Using the spin of an open shell in a 2-RDM bound: 6 electrons in 6 orbitals of the triplet [C]=CO with its C2–H4 bond stretched to 1.25 Å

The triplet C₂H₂O (SMILES [C]=CO, with its heavy atoms numbered from the left), with its C2–H4 bond stretched from 1.10 to 1.25 Å. Bond lengths in Å: C1–C2 1.34; C2–O 1.35. We keep 6 electrons in 6 atom-centred combinations of ROHF/6-31G orbitals of the triplet, and freeze the other 16. They are 1 = sp(C2→H4), 2 = s(H4), 3 = p(C2), 4 = p(O), 5 = p(C1), 6 = p′(C1).

H = Σ h_pq E_pq + ½ Σ (pq|rs)(E_pq E_rs − δ_qr E_ps), where E_pq = a_p†a_q + b_p†b_q, and a and b annihilate up and down electrons. Our bounds are for this finite model, defined by these rounded integrals, with h_pq = h_qp, (pq|rs) = (qp|rs) = (rs|pq) and all others zero. Repulsion integrals under 2 were replaced by their mean field. All energies are in millihartree.
h11 = −2519, h22 = −1915, h33 = −2330, h44 = −2373, h55 = −1714, h66 = −1777, h12 = −314, h13 = −3, h14 = −14, h15 = 25, h16 = 86, h23 = 5, h24 = −3, h25 = −5, h26 = −22, h34 = −111, h35 = −118, h36 = 6, h45 = 4, h46 = 2, h56 = 8
(11|11) = 800, (11|22) = 458, (11|33) = 609, (11|44) = 331, (11|55) = 310, (11|66) = 317, (22|22) = 768, (22|33) = 347, (22|44) = 236, (22|55) = 216, (22|66) = 224, (33|33) = 625, (33|44) = 335, (33|55) = 332, (33|66) = 325, (44|44) = 788, (44|55) = 210, (44|66) = 231, (55|55) = 618, (55|66) = 523, (66|66) = 553
(12|12) = 12, (13|13) = 67, (16|16) = 5, (23|23) = 4, (34|34) = 3, (35|35) = 6, (36|36) = 2, (46|46) = 2, (56|56) = 30
(11|12) = −3, (11|14) = 3, (11|15) = 5, (11|16) = 17, (11|23) = −2, (11|26) = −4, (11|34) = −6, (11|35) = −14, (11|36) = −2, (11|46) = 2, (22|12) = 14, (22|14) = 2, (22|15) = 2, (22|16) = 7, (22|23) = −9, (22|24) = 2, (22|25) = −2, (22|26) = −12, (22|34) = −2, (22|35) = −3, (33|12) = −13, (33|13) = 10, (33|16) = 6, (33|23) = 3, (33|34) = −3, (33|35) = −10, (44|12) = −6, (44|13) = −6, (44|14) = 2, (44|15) = 2, (44|16) = 7, (44|23) = 2, (44|26) = 6, (44|34) = −3, (44|35) = −4, (44|45) = 4, (44|56) = −2, (55|12) = −6, (55|13) = −7, (55|16) = −5, (55|26) = −5, (55|34) = −5, (55|35) = −11, (55|45) = 5, (66|12) = −5, (66|13) = −5, (66|16) = −6, (66|26) = −5, (66|34) = −4, (66|35) = −9, (66|45) = 4
(13|14) = −3, (13|15) = −4, (13|23) = 3, (13|35) = −3, (13|36) = 4, (13|56) = −3, (16|35) = −2

How cheaply can we narrow the window on the energy E of the lowest triplet, and how much comes from its spin alone? The variational 2-RDM (two-electron reduced density matrix) lower bound, or bootstrap, is a semidefinite program. Its unknowns are the one- and two-body moments (expectation values), and it minimizes ⟨H⟩ under conditions that the true state meets. The moments that it finds, the minimizer, need not be those of any state. They can be taken real, and averaged over spin rotations. For an open shell, averaging over rotations makes the program smaller but the bound weaker. We start with the sum rules ⟨N⟩ = 6, ⟨E_pq N⟩ = 6⟨E_pq⟩ and ⟨S²⟩ = 2, and with ⟨O†O⟩ ≥ 0 for every O that removes two electrons (the P condition), adds two (Q) or moves one (G). Our plan from the start is to take the state with Sz = S in place of the average over rotations. In the first step we compare that with some cheap conditions, and then we set a target for the gap. At each later step we try further conditions, going on to larger ones, up to a limit, if none gains much. We shortlist them by their results, and from that list keep the cheapest that meets the target, or else the cheapest that gains at least three quarters as much as the best.

For orbital 1, say, α1 = a1†a1, β1 = b1†b1, α1′ = 1 − α1, n1 = E11, q1 = n1 − 1, S1 is its spin, and s1 projects on single occupation. A configuration lists the number of electrons in each orbital. The upper bound comes from a trial state, here the lowest triplet eigenvector, at −8724.087. Its main configurations, with their weights rounded down, are 111201 29.1%, 110211 16.0%, 201201 11.9%, 200211 8.2%, 021201 6.7%, 111111 6.5%. Numbers are computed in floating point unless they are called proved. Proved bounds are rounded outwards. Unproved energies and gains can be off by 1 in their last digit, as we round them so that they add up. Working uses the printed numbers, an expectation value given without working uses the unrounded moments, and a 0 may be a small number rounded.

Step 1. P, Q and G give −8734.338, which leaves a gap of 10.251. We show a few of the moments, rounded, in units of 10⁻⁴. We mostly pick ones that differ a lot from the trial state's, or that a test below depends on.
moment | meaning | trial state | minimizer
s6 | p′(C1) singly occupied | 9525 | 9303
q1q6 | excess electrons in sp(C2→H4) times excess electrons in p′(C1) | −295 | −423
S1·S3 | spin correlation of sp(C2→H4) and p(C2) | 175 | 287
S2·S6 | spin correlation of s(H4) and p′(C1) | 245 | 348
S3·S5 | spin correlation of p(C2) and p(C1) | −362 | −546
E34 | an electron from p(O) to p(C2) | 4731 | 4794
E61 | an electron from sp(C2→H4) to p′(C1) | −2062 | −2298
Against the trial state, the minimizer changes the terms of H that move no electrons by −9.42. Among the others, it saves most on moving an electron from sp(C2→H4) to p′(C1) (−5.58).

In this step we search separately for inequalities that involve the total spin, and reserve up to two numbered tests for them, even if other kinds of test promise more. To find the other numbered tests, we scan thousands of simple inequalities at the minimizer, and pick a few that it breaks, favouring short ones with a large estimated gain. For contrast, we sometimes add one that it meets.

(1) While p′(C1) holds one electron, the other orbitals have spin ½ or 3/2, to make 1 in all. Then S6·S = ½(S² + S6² − (S − S6)²) is 1 or −½. So S6·S ≤ s6.
⟨S6·S⟩ = ⟨¾ s6 + S1·S6 + S2·S6 + S3·S6 + S4·S6 + S5·S6⟩ = ¾(9303) + (−329) + 348 + 983 + 403 + 908 ≈ 9290
⟨s6 − S6·S⟩ = 9303 − 9290 = 13, so it holds. The trial state gives 32.

Erdahl's T1 condition is ⟨O†O + OO†⟩ ≥ 0 for any sum O of products of three annihilators. The three-body terms cancel.
(2) This tests the amplitude for moving an electron from s(H4) to p′(C1) with the T1 operators u = a1a2b6, v = a1a6b6 and w = a1a5b6, writing (u,v) for ⟨u†v + vu†⟩.
(u,u) = ⟨α1α2β6 + α1′α2′β6′⟩ = ⟨¼ + ¼ q1q2 + ¼ q1q6 + ¼ q2q6 + ⅓ S1·S2 − ⅓ S1·S6 − ⅓ S2·S6⟩ = 2500 + ¼(−3562) + ¼(−423) + ¼(−153) + ⅓(−4349) − ⅓(−329) − ⅓(348) = 9.5
(v,v) = ⟨α1α6β6 + α1′α6′β6′⟩ = ⟨½ − ½ s6 + ½ q1q6⟩ = 5000 − ½(9303) + ½(−423) = 137
(w,w) = ⟨α1α5β6 + α1′α5′β6′⟩ = ⟨¼ + ¼ q1q5 + ¼ q1q6 + ¼ q5q6 + ⅓ S1·S5 − ⅓ S1·S6 − ⅓ S5·S6⟩ = 2500 + ¼(−379) + ¼(−423) + ¼(−166) + ⅓(−58) − ⅓(−329) − ⅓(908) ≈ 2046
(u,v) = ⟨−a6†a2 + a6†a2α1 + a6†a2β6⟩ = ⟨−⅓ E62 + ½ E62n6 + ⅙ E62q1 − ⅙ E12E61⟩ = −⅓(607) + ½(−707) + ⅙(1193) − ⅙(−2482) ≈ 57
(u,w) = ⟨−a5†a2 + a5†a2α1 + a5†a2β6⟩ = ⟨⅙ E52q1 + ⅓ E52q6 − ⅙ E12E51 + ⅙ E62E56⟩ = ⅙(236) + ⅓(22) − ⅙(−391) + ⅙(116) ≈ 131
(v,w) = ⟨−a6†a5 + a6†a5α1 + a6†a5β6⟩ = ⟨−⅓ E65 + ½ E65n6 + ⅙ E65q1 − ⅙ E15E61⟩ = −⅓(75) + ½(41) + ⅙(−77) − ⅙(215) ≈ −53
For O = 11u − 4v − w, (O,O) = 121(9.5) + 16(137) + 2046 − 88(57) − 22(131) + 8(−53) = −2934.5, which is impossible. The trial state gives 1214.

T2 is like T1, but for products of a creator followed by two annihilators. Braces limit O to some orbitals. Three sets in braces give the orbitals for each of O's three factors. We can ask that a few orbitals have a positive reduced density matrix, with only the electron numbers and spins that the other orbitals can complete. Its higher moments are new unknowns, shared with any other condition on those orbitals.
A condition's cost is its number of Lagrange multipliers: one for an equation or inequality, and r(r + 1)/2 for each spin block with r rows, which makes 2034 for P, Q and G. Its least eigenvalue is that of its matrix at the current minimizer, in the moments' units, with a row for each distinct product of operators. Its gain is the rise in the bound when we add it and solve again. A density matrix has a row for each allowed state. Higher moments are chosen to make the least eigenvalue as large as possible, even where kept conditions share them.
Instead of averaging over rotations, we can take the member |ψ⟩ of the multiplet with Sz = S. Its up and down moments are then separate unknowns, the sum rules say that N↑ − 4, N↓ − 2 and S₊ = Σ a_p†b_p annihilate it, and each block has one change in Sz instead of one spin.
To search for good orbitals for a type of condition, we estimate the gains of many choices, solve with up to three of the most promising, and list the best. Other candidates may just take the orbitals of a numbered test. In all we solve with 10 conditions, and list 7.
condition | cost | least eigenvalue | gain
(1) alone | 1 | – | 0.000
(2) with any coefficients | 6 | −22 | 0.151
T1 on {1,2,3,6} | 220 | −51 | 1.639
density matrices of {1,2,3}, {1,2,5}, {1,2,6} and {3,4,5} | 412 | −5.7 | 2.327
density matrix of {1,2,5,6} | 813 | −2.4 | 4.970
T2 on {1,3,4,5,6}†{1,2,6}{1,2,6} | 1155 | −110 | 2.455
P, Q and G for Sz = S | 5772 | – | 8.549
Taking Sz = S gains most in this table, but we put a low cap on the others' cost. Adding all of T1 instead would gain 6.345 at a cost of 2695. As planned, we take Sz = S from now on, and the gap falls to 1.702. We set a target of 0.3.

Step 2.
moment | meaning | trial state | minimizer
q3q5 | excess electrons in p(C2) times excess electrons in p(C1) | −911 | −926
α3 − β3 | spin density of p(C2) | 4651 | 4590
α6 − β6 | spin density of p′(C1) | 9493 | 9438
S1·S6 | spin correlation of sp(C2→H4) and p′(C1) | −252 | −292
E61 | an electron from sp(C2→H4) to p′(C1) | −2062 | −2098

The negative eigenvalues of the whole T1 matrix, over spin orbitals, add up to −383 in those units, with most weight on products of the orbitals 123 (7%), 122 (5%), 125 (5%) and 356 (5%). Those of T2 add up to −1887, led by 3†12 (3%), 1†12 (3%), 2†12 (3%) and 5†12 (3%).

(3) This tests the amplitude for moving an electron from p(O) to p(C2) with the T1 operators u = a3b3a5, v = a3b4a5 and w = a1b1a3.
(u,u) = ⟨α3β3α5 + α3′β3′α5′⟩ = ⟨1 − α3 − β3 − α5 + α3β3 + α3α5 + β3α5⟩ = 15
(v,v) = ⟨α3β4α5 + α3′β4′α5′⟩ = ⟨β4′ − α3β4′ + α3α5 − β4′α5⟩ = 357
(w,w) = ⟨α1β1α3 + α1′β1′α3′⟩ = ⟨1 − α1 − β1 − α3 + α1β1 + α1α3 + β1α3⟩ = 1955
(u,v) = ⟨−b3†b4 + b3†b4α3 + b3†b4α5⟩ = 86
(u,w) = ⟨−a5†b3†b1a1⟩ = −98
(v,w) = ⟨−a1†b1†b4a5⟩ = 35
For O = 16u − 4v + w, (O,O) = 256(15) + 16(357) + 1955 − 128(86) + 32(−98) − 8(35) = −2917, which is impossible. The trial state gives 1391.

T2′ extends T2 by letting each of its two squares add its own single annihilators, on any of the same orbitals, to O. Spin-resolved P, Q and G count only the part of O|ψ⟩ whose spin equals its Sz = M ≥ 0. With O′ = [S₊, O] and O″ = [S₊, O′], its squared norm is ⟨O†O⟩ − ⟨O′†O′⟩/(2M + 2) + ⟨O″†O″⟩/(2(2M + 2)(2M + 3)).
We solve with 14 conditions, and list 10.
condition | cost | least eigenvalue | gain
T2 on {1,2} | 116 | 9.8 | 0.000
density matrix of {1,2,3} | 205 | – | 0.348
T2′ on {1,2} | 216 | 4.0 | 0.000
density matrices of all pairs | 390 | – | 0.000
T1 on {1,3,4,5} | 620 | −17 | 0.198
T2 on {1,2,3,4,5}†{1,2}{1,2} | 680 | −6.1 | 0.035
T1 on {3}{1,3,6}{1,2,4,5,6} | 868 | −17 | 0.449
spin-resolved Q | 906 | −4.8 | 0.020
spin-resolved P | 906 | −1.3 | 0.015
spin-resolved G | 3960 | −11 | 0.188
We keep the density matrix of {1,2,3}, and the gap falls to 1.354.

Step 3.
moment | meaning | trial state | minimizer
s3 | p(C2) singly occupied | 6157 | 6175
α3 − β3 | spin density of p(C2) | 4651 | 4604
α4 − β4 | spin density of p(O) | 1420 | 1474
S1·S6 | spin correlation of sp(C2→H4) and p′(C1) | −252 | −292
E61 | an electron from sp(C2→H4) to p′(C1) | −2062 | −2089

The negative eigenvalues of T1 add up to −357, led by 123 (7%), 125 (5%), 134 (5%) and 356 (5%). Those of T2 add up to −1748, led by 1†12 (2%), 3†12 (2%), 2†12 (2%) and 1†23 (2%).

(4) This tests the amplitude for moving an electron from p(O) to p(C2) with the T1 operators u = a3b3a5, v = a3b4a5, w = a1b1a3 and x = a2a3b3.
(u,u) = ⟨α3β3α5 + α3′β3′α5′⟩ = ⟨1 − α3 − β3 − α5 + α3β3 + α3α5 + β3α5⟩ = 16
(v,v) = ⟨α3β4α5 + α3′β4′α5′⟩ = ⟨β4′ − α3β4′ + α3α5 − β4′α5⟩ = 358
(w,w) = ⟨α1β1α3 + α1′β1′α3′⟩ = ⟨1 − α1 − β1 − α3 + α1β1 + α1α3 + β1α3⟩ = 1961
(x,x) = ⟨α2α3β3 + α2′α3′β3′⟩ = ⟨1 − α2 − α3 − β3 + α2α3 + α2β3 + α3β3⟩ = 2075
(u,v) = ⟨−b3†b4 + b3†b4α3 + b3†b4α5⟩ = 92
(u,w) = ⟨−a5†b3†b1a1⟩ = −74
(u,x) = ⟨−a5†a2 + a5†a2α3 + a5†a2β3⟩ = −76
(v,w) = ⟨−a1†b1†b4a5⟩ = 35
(v,x) = ⟨a2†b3†b4a5⟩ = −42
(w,x) = ⟨−a2†b3†b1a1⟩ = −32
For O = 20u − 5v + w + x, (O,O) = 400(16) + 25(358) + 1961 + 2075 − 200(92) + 40(−74) + 40(−76) − 10(35) − 10(−42) + 2(−32) = −5008, which is impossible. The trial state gives 1168. Mixing in 5008/6176 ≈ 81% of the trial state would repair it, so alone it can close at most that much of the gap.

We solve with 26 conditions, and list 12. From a long list like this one we also drop some at random, but never the best of all.
condition | cost | least eigenvalue | gain
(4) alone | 1 | – | 0.109
T2 on {1,2} | 116 | 11 | 0.000
T1 on {1,6}{1,6}{1,2,5} | 162 | −12 | 0.150
density matrix of {1,2,6} | 205 | – | 0.083
T1 on {1,2,5,6} | 620 | −18 | 0.279
spin-resolved P | 906 | −1.3 | 0.020
spin-resolved Q | 906 | −4.6 | 0.022
T2 on {1,2,6} | 1422 | −5.1 | 0.012
T2′ on {1,2,6} | 1896 | −6.0 | 0.015
T2 on {1,3,4,5}†{1,2}{1,2,6} | 2136 | −24 | 0.213
T1 on {1,3,4,5,6} | 2660 | −16 | 0.592
spin-resolved G | 3960 | −11 | 0.167
We keep T1 on {1,3,4,5,6}, and the gap falls to 0.762.

Step 4.
moment | meaning | trial state | minimizer
α2 − β2 | spin density of s(H4) | 477 | 447
α4 − β4 | spin density of p(O) | 1420 | 1452
S1·S3 | spin correlation of sp(C2→H4) and p(C2) | 175 | 204
S2·S3 | spin correlation of s(H4) and p(C2) | −139 | −164
E31² | a pair from sp(C2→H4) to p(C2) | −134 | −162
Against the trial state, the minimizer changes the terms of H that move no electrons by −0.51. Among the others, it saves most on moving a pair from sp(C2→H4) to p(C2) (−0.19), then an electron from p(O) to p(C2) (−0.16), then an electron from sp(C2→H4) to p′(C1) (−0.10).

The negative eigenvalues of T1 add up to −215, led by 123 (10%), 125 (6%), 122 (5%) and 234 (5%). Those of T2 add up to −1073, led by 3†12 (3%), 1†12 (3%), 2†12 (3%) and 1†23 (3%).

We solve with 10 conditions, and list 7.
condition | cost | least eigenvalue | gain
T1 on {1,2,5,6} | 620 | −9.1 | 0.082
spin-resolved Q | 906 | −1.8 | 0.012
spin-resolved P | 906 | −1.3 | 0.014
T2 on {1,2,6} | 1422 | −0.27 | 0.001
T1 on {1,2}{2,3}{2,3,4,5,6} | 1516 | −11 | 0.283
T2′ on {1,2,6} | 1896 | −0.78 | 0.001
spin-resolved G | 3960 | −6.0 | 0.084
We keep T1 on {1,2}{2,3}{2,3,4,5,6}, and the gap falls to 0.479.

Step 5.
moment | meaning | trial state | minimizer
α3 − β3 | spin density of p(C2) | 4651 | 4620
α4 − β4 | spin density of p(O) | 1420 | 1449
S1·S3 | spin correlation of sp(C2→H4) and p(C2) | 175 | 190
S2·S3 | spin correlation of s(H4) and p(C2) | −139 | −155
E61 | an electron from sp(C2→H4) to p′(C1) | −2062 | −2073

The negative eigenvalues of T1 add up to −93, led by 123 (7%), 134 (5%), 234 (5%) and 125 (5%). Those of T2 add up to −518, led by 3†12 (2%), 1†23 (2%), 2†12 (2%) and 3†13 (2%).

We solve with 12 conditions, and list 9.
condition | cost | least eigenvalue | gain
density matrix of {1,2,5} | 205 | – | 0.006
spin-resolved P | 906 | −0.27 | 0.004
spin-resolved Q | 906 | −0.73 | 0.003
T2 on {1,2,3} | 1422 | 3.5 | 0.000
T2′ on {1,2,3} | 1896 | 0.58 | 0.000
spin-resolved G | 3960 | −2.6 | 0.035
all of T1 | 8610 | −7.3 | 0.382
T2′ on {1,3,4,5} | 9912 | −4.7 | 0.100
T2 on {1,2,3,4,5}†{3,4}{1,2,3,5} | 13470 | −4.2 | 0.045
We keep all of T1, and the gap falls to 0.097.

That meets the target. All three spin-resolved conditions, in place of our additions, would leave 1.490. Leaving out each addition in turn would lose 0.018, 0.000, 0.000 and 0.382. So T1 on {1,3,4,5,6}, the costliest that the target can spare, could now be dropped, which would save 2660 and leave a gap of 0.097. For comparison, P, Q and G for Sz = S would leave 0.115 with all of T1 at a cost of 8610, or 0.006 with all of T2′ at a cost of 109632.

For the conditions that we kept, the Lagrange multipliers write H as a constant plus terms with nonnegative expectation values (a sum-of-squares certificate, too long to print). Rounding them and the trial state, checking in exact arithmetic and rounding the result outwards proves −8724.184 ≤ E ≤ −8724.086.
Evaluating the certificate in the trial state shows where the remaining gap is, rounded so as to add up: 0.005 in P, 0.002 in Q, 0.040 in G, 0.010 in the density matrix of {1,2,3} and 0.040 in all of T1. The other conditions have under 0.001 each.